Testing whether energies add for a hindered plane rotor

(a) A plane rotor has H = −d²/dθ² + V with V = (1/2) cos θ + (1/4) cos 3θ, on 2π-periodic functions and in units of its rotational constant. E₀ is its lowest energy. The ground state has no node, so work among states even in θ. With c = cos θ ∈ [−1, 1], V = c³ − c/4. Let e₁ and e₂ be the corresponding energies with V replaced by V₁ = c³ and by V₂ = −c/4. Prove or refute the claim E₀ ≥ e₁ + e₂.
(b) As in (a), with V = (1/2) cos θ + (1/2) cos 3θ (which becomes 2c³ − c), V₁ = −c and V₂ = 2c³.
(c) As in (a), with V = (1/2) cos θ + 9 cos 3θ (which becomes 36c³ − 53c/2), V₁ = 36c³ and V₂ = −53c/2.

Bounds are rounded outwards (lower ones down, upper ones up). Percentages and bounds on e₁ + e₂ come from the rounded numbers as printed.

(a) Adding the two Hamiltonians counts the kinetic energy twice, so the claim is not automatic. For real W(θ), integrating ‖ψ′ + Wψ‖² by parts gives H = A†A + U, with A = d/dθ + W and U = V + W′ − W². As A†A ≥ 0, H ≥ inf U, and a number lies under U if the difference can be written with no negative term.

For V₁. Take ψ = 1 − c/2, so that ψ′ = (1/2) sin θ. Averaging over the normalized measure, ⟨cⁿ⁺²⟩/⟨cⁿ⟩ = (n + 1)/(n + 2) and odd moments vanish, so ⟨c²⟩ = 1/2 and ⟨c⁴⟩ = 3/8. Then
  norm = ⟨c²/4 − c + 1⟩ = 1/8 + 1 = 9/8
  kinetic = ⟨−c²/4 + 1/4⟩ = −1/8 + 1/4 = 1/8
  potential = ⟨c⁵/4 − c⁴ + c³⟩ = −3/8
and e₁ ≤ (1/8 − 3/8)/(9/8) = −2/9 < −0.222.

For V₂. Take ψ = 1 + c/4, so that ψ′ = −(1/4) sin θ. Averaging over the normalized measure, ⟨cⁿ⁺²⟩/⟨cⁿ⟩ = (n + 1)/(n + 2) and odd moments vanish, so ⟨c²⟩ = 1/2. Then
  norm = ⟨c²/16 + c/2 + 1⟩ = 1/32 + 1 = 33/32
  kinetic = ⟨−c²/16 + 1/16⟩ = −1/32 + 1/16 = 1/32
  potential = ⟨−c³/64 − c²/8 − c/4⟩ = −1/16
and e₂ ≤ (1/32 − 1/16)/(33/32) = −1/33 < −0.030.

For V. With W = (bc² + a) sin θ, U = b²c⁶ + (2ab − b²)c⁴ + (3b + 1)c³ + (a² − 2ab)c² + (a − 2b − 1/4)c − a², and inf U is largest near a = −0.354 and b = −0.271. For W = (−5c²/16 − 3/8) sin θ,
  W′ = c/4 − 15c³/16 and W² = −25c⁶/256 − 35c⁴/256 + 3c²/32 + 9/64
  U = 25c⁶/256 + 35c⁴/256 + c³/16 − 3c²/32 − 9/64
  U + 7/40 = (c + 3/5)²[(25/256)c²(c − 3/5)² + (53/256)(c − 119/265)² + 149/339200] + (261c/16000 + 307/16000) ≥ 0
so E₀ ≥ −7/40 = −0.175.

So e₁ + e₂ ≤ −0.252 < −0.175 ≤ E₀, and the claim is true here. Numerically (uncertified) e₁ ≈ −0.2422, e₂ ≈ −0.0304 and E₀ ≈ −0.1191, so the sum is off by 24% of the zero-point energy (0.631).

(b) For V₁. Take ψ = 1 + 2c/3, so that ψ′ = −(2/3) sin θ. Averaging over the normalized measure, ⟨cⁿ⁺²⟩/⟨cⁿ⟩ = (n + 1)/(n + 2) and odd moments vanish, so ⟨c²⟩ = 1/2. Then
  norm = ⟨4c²/9 + 4c/3 + 1⟩ = 2/9 + 1 = 11/9
  kinetic = ⟨−4c²/9 + 4/9⟩ = −2/9 + 4/9 = 2/9
  potential = ⟨−4c³/9 − 4c²/3 − c⟩ = −2/3
and e₁ ≤ (2/9 − 2/3)/(11/9) = −4/11 < −0.36.

For V₂. Take ψ = 1 − c, so that ψ′ = sin θ. Averaging over the normalized measure, ⟨cⁿ⁺²⟩/⟨cⁿ⟩ = (n + 1)/(n + 2) and odd moments vanish, so ⟨c²⟩ = 1/2 and ⟨c⁴⟩ = 3/8. Then
  norm = ⟨c² − 2c + 1⟩ = 1/2 + 1 = 3/2
  kinetic = ⟨−c² + 1⟩ = −1/2 + 1 = 1/2
  potential = ⟨2c⁵ − 4c⁴ + 2c³⟩ = −3/2
and e₂ ≤ (1/2 − 3/2)/(3/2) = −2/3 < −0.66.

For V. With W = ac² sin θ, U = a²c⁶ − a²c⁴ + (3a + 2)c³ − (2a + 1)c, and inf U is largest near a = −0.706. For W = −(3c²/4) sin θ,
  W′ = 3c/2 − 9c³/4 and W² = 9c⁴/16 − 9c⁶/16
  U = 9c⁶/16 − 9c⁴/16 − c³/4 + c/2
  U + 2/5 = 9c⁶/16 − 9c⁴/16 − c³/4 + c/2 + 2/5 = (c + 4/5)²[(9/16)c²(c − 4/5)² + (1 − c)(689/2000 − 63c/400) + 51/400] + (413c/6250 + 306/3125) ≥ 0
so E₀ ≥ −2/5 = −0.4.

So e₁ + e₂ ≤ −1.02 < −0.40 ≤ E₀, and the claim is true here. Numerically (uncertified) e₁ ≈ −0.378, e₂ ≈ −0.754 and E₀ ≈ −0.132, so the sum is off by 115% of the zero-point energy (0.868).

(c) For V₁. Take ψ = 1 − 3c/2, so that ψ′ = (3/2) sin θ. Averaging over the normalized measure, ⟨cⁿ⁺²⟩/⟨cⁿ⟩ = (n + 1)/(n + 2) and odd moments vanish, so ⟨c²⟩ = 1/2 and ⟨c⁴⟩ = 3/8. Then
  norm = ⟨9c²/4 − 3c + 1⟩ = 9/8 + 1 = 17/8
  kinetic = ⟨−9c²/4 + 9/4⟩ = −9/8 + 9/4 = 9/8
  potential = ⟨81c⁵ − 108c⁴ + 36c³⟩ = −81/2
and e₁ ≤ (9/8 − 81/2)/(17/8) = −315/17 < −18.52.

For V₂. Take ψ = 1 + c, so that ψ′ = −sin θ. Averaging over the normalized measure, ⟨cⁿ⁺²⟩/⟨cⁿ⟩ = (n + 1)/(n + 2) and odd moments vanish, so ⟨c²⟩ = 1/2. Then
  norm = ⟨c² + 2c + 1⟩ = 1/2 + 1 = 3/2
  kinetic = ⟨−c² + 1⟩ = −1/2 + 1 = 1/2
  potential = ⟨−53c³/2 − 53c² − 53c/2⟩ = −53/2
and e₂ ≤ (1/2 − 53/2)/(3/2) = −52/3 < −17.33.

For V. With W = ac² sin θ, U = a²c⁶ − a²c⁴ + (3a + 36)c³ − (2a + 53/2)c, and inf U is largest near a = −3.86. For W = −(9c²/2) sin θ,
  W′ = 9c − 27c³/2 and W² = 81c⁴/4 − 81c⁶/4
  U = 81c⁶/4 − 81c⁴/4 + 45c³/2 − 35c/2
  U + 157/18 = (c − 2/3)²[(c + 1)[(c + 1)[(81/4)(c − 1/3)² + 45/4] + 6] + 1/8] + 27c²/8 ≥ 0
so E₀ ≥ −157/18 > −8.73.

So e₁ + e₂ ≤ −35.85 < −8.73 ≤ E₀, and the claim is true here. Numerically (uncertified) e₁ ≈ −29.109, e₂ ≈ −22.924 and E₀ ≈ −3.761, so the sum is off by 841% of the zero-point energy (5.74).